5-state Potts model on the centred rectangular lattice, with J₁, J₂, J₃ and J₄

The infinite centred rectangular lattice consists of the integer points (x, y) with x + y even, with metric R² = x² + 2y². Each site has one of 5 colours s, and H = Σ J δ(sᵢ, sⱼ), counting each pair once, with couplings labelled by symmetry class.

class | R² | example | pairs per site
1 | 3 | (0,0) to (1,1) | 2
2 | 4 | (0,0) to (2,0) | 1
3 | 8 | (0,0) to (0,2) | 1
4 | 11 | (0,0) to (3,1) | 2

Bound the ground-state energy per site, E₀, for (J₁, J₂, J₃, J₄) = (−3, −1, 2, 1), (−8, 3, 1, 1) and (−12, 9, 6, 4).

With spatial averages P = ⟨δ(sᵢ, sⱼ)⟩, the energy per site is E = 2J₁P₁ + J₂P₂ + J₃P₃ + 2J₄P₄. An inequality that holds in every state of a small cluster can be averaged over all the cluster's symmetry images. That makes it a linear constraint on these moments in any configuration, periodic or not. Below, a, b, c, … are the values on a cluster's sites, in order, and brackets give the classes of their pairs. Each step adds a constraint that the last optimum violates, and minimizes E again. The steps were picked from a wider search, with the final certificate known.

For (−3, −1, 2, 1), E = −6P₁ − P₂ + 2P₃ + 2P₄. Term by term, E ≥ −7 at the moments (P₁, P₂, P₃, P₄) = (1, 1, 0, 0).
On the triangle a (0,0), b (1,1), c (0,2) [ab, bc in class 1; ac in 3], weights 1, −1, 1 give ⟨Σ N²⟩ = 3 − 4P₁ + 2P₃ ≥ 1, or L₁ = 1 − 2P₁ + P₃ ≥ 0. Here N is the total weight of the sites of one colour, and 5 integers with a given sum have the least Σ N² when as equal as possible. It was −1 at the last optimum; now linear programming gives E ≥ −5 at (1, 1, 1, 0).
On the triangle a (−2,0), b (0,0), c (1,1) [bc in 1; ab in 2; ac in 4], weights 1, −1, 1 give ⟨Σ N²⟩ = 3 − 2P₁ − 2P₂ + 2P₄ ≥ 1, or L₂ = 1 − P₁ − P₂ + P₄ ≥ 0. It was −1; now E ≥ −4 at (1, 0, 1, 0).
On (0,0), (2,0), (1,1) [ac, bc in 1; ab in 2], weights 1, 1, −1 give ⟨Σ N²⟩ = 3 − 4P₁ + 2P₂ ≥ 1, or L₃ = 1 − 2P₁ + P₂ ≥ 0. It was −1; now E ≥ −11/3 at (2/3, 1/3, 1/3, 0).
On a (0,0), b (1,1), c (3,1), d (0,2) [ab, bd in 1; bc in 2; ad in 3; ac, cd in 4], weights 1, −1, 1, 1 give ⟨Σ N²⟩ = 4 − 4P₁ − 2P₂ + 2P₃ + 4P₄ ≥ 1+1, or L₄ = 1 − 2P₁ − P₂ + P₃ + 2P₄ ≥ 0. It was −1/3; now E ≥ −7/2 at (3/4, 1/2, 1/2, 1/4).
The certificate is E + 7/2 = (3/2)L₁ + L₂ + (1/2)L₃ + (1/2)L₄, in which no term is negative. From above, a search of periodic cells suggests colour 1 where x − y ≡ 0, 2 mod 8; otherwise colour 2 (4-site cell). Per cell 6 of 8, 2 of 4, 2 of 4 and 2 of 8 pairs are alike, which matches the optimum, so E₀ = −7/2.
Relative to the ordering energy (a uniformly random configuration’s energy minus this one’s), −3/5 + 7/2 = 29/10, the gap went 121%, 52%, 17%, 5.7%, 0, and dropping one constraint reopens it to 52% (L₁), 17% (L₂), 17% (L₃) or 5.7% (L₄). For general couplings the multipliers are (J₃ − J₁ − J₂ − 3J₄)/2 on L₁, −J₁ − J₂ − J₃ − J₄ on L₂, (J₂ + J₄ − J₁ − J₃)/2 on L₃ and (J₁ + J₂ + J₃ + 3J₄)/2 on L₄. Varying J₄ alone, the proof holds for 2/3 ≤ J₄ ≤ 2. Below 2/3 the structure is beaten by colour 1 everywhere, with moments (1, 1, 1, 1). Above 2 it is beaten by colour 1 where x − y ≡ 0 mod 3; colour 2 for 1; otherwise colour 3 (3-site cell), with moments (1/2, 0, 0, 0).

For (−8, 3, 1, 1), E = −16P₁ + 3P₂ + P₃ + 2P₄. With L₁ to L₄, E ≥ −10 at (1, 1, 1, 1).
The certificate is E + 10 = L₁ + 2L₂ + 5L₃ + 2(1 − P₁). Take colour 1 everywhere. Per cell 2 of 2, 1 of 1, 1 of 1 and 2 of 2 pairs are alike, which matches the optimum, so E₀ = −10.
Relative to the ordering energy, −2 + 10 = 8, dropping one constraint reopens the gap to 13% (L₁), 13% (L₂) or 63% (L₃). As P₄ = 1 + L₂ + L₃ − 3(1 − P₁), and P₄ ≤ 1 always, any configuration within ε of E₀ has 1 − (3/2)ε ≤ P₄ ≤ 1.

For (−12, 9, 6, 4), E = −24P₁ + 9P₂ + 6P₃ + 8P₄. With L₁ to L₄, E ≥ −12 at (1/2, 0, 0, 0).
The certificate is E + 12 = 6L₁ + 6L₃ + 3P₂ + 8P₄. Take colour 1 where x − y ≡ 0 mod 3; colour 2 for 1; otherwise colour 3 (3-site cell). Per cell 3 of 6, 0 of 3, 0 of 3 and 0 of 6 pairs are alike, which matches the optimum, so E₀ = −12.
Relative to the ordering energy, −1/5 + 12 = 59/5, dropping one constraint reopens the gap to 51% (L₃). Dropping just L₁ costs nothing. The simpler choice of colour 1 everywhere has moments (1, 1, 1, 1), so the certificate's nonzero terms are P₂ = 1 and P₄ = 1, and it lies 3·1 + 8·1 = 11 above the lower bound.

The searches whose results were kept took under 0.01 s, with candidate clusters and inequalities already listed.